Ground-state conditions on ⟨Z⟩ for the spin-1/2 anisotropic XY model in a field on the stacked dice lattice, J = (1, 1, 1), η = 0.5, h = 3.5

Spins 1/2 with Pauli matrices X, Y, Z sit on the infinite stacked dice lattice (identical layers directly above each other). Its 3D cell has three sites (A, B1, B2), and B1(1,0,0) is B1 shifted by (1,0,0) cells. Each cell's nine bonds form three symmetry classes:
class 1, J₁ = 1: A–B1, A–B1(1,0,0), A–B1(0,1,0), A–B2, A–B2(−1,0,0), A–B2(0,−1,0) (in a layer, making sheets)
class 2, J₂ = 1: B1–B1(0,0,1), B2–B2(0,0,1) (between layers, making chains)
class 3, J₃ = 1: A–A(0,0,1) (between layers, making chains)
H = Σ J (XᵢXⱼ + η YᵢYⱼ) − h Σ Zᵢ counts each bond once, with η = 0.5 and h = 3.5. Bound m(B), the mean of ⟨Z⟩ over the B sites, from both sides, for every periodic state that has the least energy per site, e.

Bounds and ranges are rounded outwards (lower ends down, upper ends up). Widths and percentages come from the printed numbers.

Let x₁, x₂, x₃ be the means of ⟨XX⟩ over each class, y₁, y₂, y₃ those of ⟨YY⟩ over each class and m(A), m(B) those of ⟨Z⟩ over each letter's sites. Then e = 2x₁ + (2/3)x₂ + (1/3)x₃ + y₁ + (1/3)y₂ + (1/6)y₃ − (7/6)m(A) − (7/3)m(B). A ground state is stationary, ⟨[H, O]⟩ = 0 for any local O. It is also stable, ⟨P†[H, P]⟩ ≥ 0, as no local operator P can lower its energy (Bratteli–Kishimoto–Robinson). Both conditions are linear in the state, so they survive averaging over symmetries.

Call B1 site 0 and its neighbours A, A(−1,0,0), A(0,−1,0), B1(0,0,1), B1(0,0,−1) sites 1 to 5. Then
  [H, X₀]/2i = −3.5 Y₀ − 0.5 Z₀Y₁ − 0.5 Z₀Y₂ − 0.5 Z₀Y₃ − 0.5 Z₀Y₄ − 0.5 Z₀Y₅
  [H, Y₀]/2i = 3.5 X₀ + Z₀X₁ + Z₀X₂ + Z₀X₃ + Z₀X₄ + Z₀X₅
For P = aX₀ + ibY₀, stability reads a²(3.5 m(B) − 1.5 y₁ − y₂) + 2ab(−3.5) + b²(3.5 m(B) − 3x₁ − 2x₂) ≥ 0 for all real a and b. In particular a = ±b gives 7m(B) − 1.5 y₁ − y₂ − 3x₁ − 2x₂ − 7 ≥ 0 and 7m(B) − 1.5 y₁ − y₂ − 3x₁ − 2x₂ + 7 ≥ 0.
Stationarity of Y₀X₁, with equivalent strings merged and B1(1,0,0) as site 6, B2 as site 8, B2(−1,0,0) as site 9 and A(0,0,1) as site 11, is
  m(B) − 0.5 m(A) + 3.5 x₁ − 3.5 y₁ − ⟨Y₀Z₁Y₆⟩ − 0.5 ⟨Y₀Z₁Y₈⟩ − ⟨Y₀Z₁Y₉⟩ − ⟨Y₀Z₁Y₁₁⟩ + 2⟨Z₀X₁X₂⟩ + 2⟨Z₀X₁X₄⟩ = 0.

Any state bounds e from above. These repeat a unit along the given cell vectors, perhaps with commuting or disjoint gates on top, so that interval arithmetic can evaluate them on the infinite lattice.
optimized unit | repeated by | e ≤
six unentangled spins | (1,0,0) (0,1,0) (0,0,2) | −4.0516
six spins with 18 commuting gates exp(−iθSᶻSᶻ), one a bond, in local axes | (1,0,0) (0,1,0) (0,0,2) | −4.0561
one 16-site and one 8-site cluster | (2,−2,0) (1,1,0) (0,0,2) | −4.0540
one 16-site and one 8-site cluster joined by five 4-site and two 2-site gates | (2,−2,0) (1,1,0) (0,0,2) | −4.0552

The matrix ⟨P†Q⟩ over any list of operators is positive semidefinite in every state. A ground state averaged over symmetries keeps its energy, so entries can be equated under translations and 24 point operations, and many vanish or coincide by spin symmetries and time reversal. Optimizing over the remaining entries, or moments, is a semidefinite program, whose dual certificate is verified in interval arithmetic. Lists are centred on A and B1, with 1 included, and reach is the sum of an operator's sites' distances from the centre, in bonds. This positivity uses X, Y, Z to reach 3 (219+201); H's own bond strings to reach 3 (92+68); other Pauli strings on bonds to reach 1 (56+35). Stability uses X, Y, Z to reach 1 (27+18); bond strings to reach 1 (72+45). The equations come from those short products O of two listed operators whose commutator needs no new moment. Each row minimizes and maximizes m(B), and also e where no trial energy is assumed.
row | constraints | moments | equations | m(B) | width, of the possible 2 | e | seconds for m(B)
1 | positivity, and e at most the unentangled state's | 1039 | 0 | 0.558 to 0.707 | 7.5% | ≥ −4.0650 | 5
2 | positivity, and e at most the best trial state's | 1039 | 0 | 0.572 to 0.694 | 6.1% | ≥ −4.0650 | 6
3 | positivity and stationarity, with no trial state | 1039 | 24 | −0.995 to 0.995 | 99.5% | −4.0642 to 4.0642 | 5
4 | row 3, and stability for P on one site | 1039 | 24 | 0.569 to 0.984 | 21% | −4.0642 to −3.5004 | 6
5 | row 3, and stability for sums of one-site operators | 1039 | 24 | 0.588 to 0.980 | 20% | −4.0641 to −3.5300 | 6
6 | row 5, with bond strings in those sums | 1372 | 54 | 0.604 to 0.978 | 19% | −4.0641 to −3.5473 | 11
7 | row 6 without stationarity | 1372 | 0 | 0.597 to 0.985 | 19% | −4.0648 to −3.5276 | 9
8 | row 6, and e at most the best trial state's | 1372 | 54 | 0.616 to 0.661 | 2.3% | ≥ −4.0641 | 9
9 | row 8 with longer lists | 3244 | 193 | 0.627 to 0.650 | 1.2% | ≥ −4.0593 | 70

A row inherits any bound of a row whose constraints it includes, where that is tighter than its own solve gave. Row 9 takes other Pauli strings on bonds to reach 3 (322+238) for positivity and X, Y, Z to reach 2 (87+78) for stability. The trial energy alone (row 2) leaves a window of 0.122, stability and stationarity alone (row 6) leave 0.374, and together (row 8) they leave 0.045. With no wavefunction at all, the conditions prove e ≤ −3.5473, which is weaker than even the unentangled state.

The rows' certificates aren't printed. Row 9 gives the best lower bound on e, and a trial state the best upper one. So −4.0593 ≤ e ≤ −4.0561, which is 0.0045 to 0.0077 below the unentangled state's −4.0516. Diagonalizing 12 sites with periods (1,0,1) (1,−1,−1) (0,1,−2) gives an uncertified −3.5482, which the upper bound rules out for the infinite lattice.
The result is 0.627 ≤ m(B) ≤ 0.650, from row 9. The unentangled state has 0.644, and the best trial state has 0.637. Row 8 also bounds other symmetry-averaged means:
mean | proved range
x₁ | −0.685 to −0.640
x₂ | −0.602 to −0.552
x₃ | −0.782 to −0.737
XX on A–B1(0,0,1) (2 steps apart) | 0.639 to 0.690
XX on A–A(1,0,0) (2 steps apart) | 0.733 to 0.788
XX on A–B1(1,1,0) (3 steps apart) | −0.694 to −0.631

At other fields, row 6 needs no trial state to give:
h | m(B) | e | width of e's range, relative to its lower end
0.5 | −0.459 to 0.857 | −3.0632 to −0.5713 | 81%
1.5 | 0.068 to 0.965 | −3.2314 to −1.5102 | 53%
2.5 | 0.390 to 0.966 | −3.5652 to −2.5228 | 29%
4.5 | 0.779 to 0.987 | −4.7214 to −4.5413 | 3.8%
5.5 | 0.927 to 0.992 | −5.5629 to −5.5341 | 0.52%
7.5 | 0.995 to 0.997 | −7.5283 to −7.5257 | 0.035%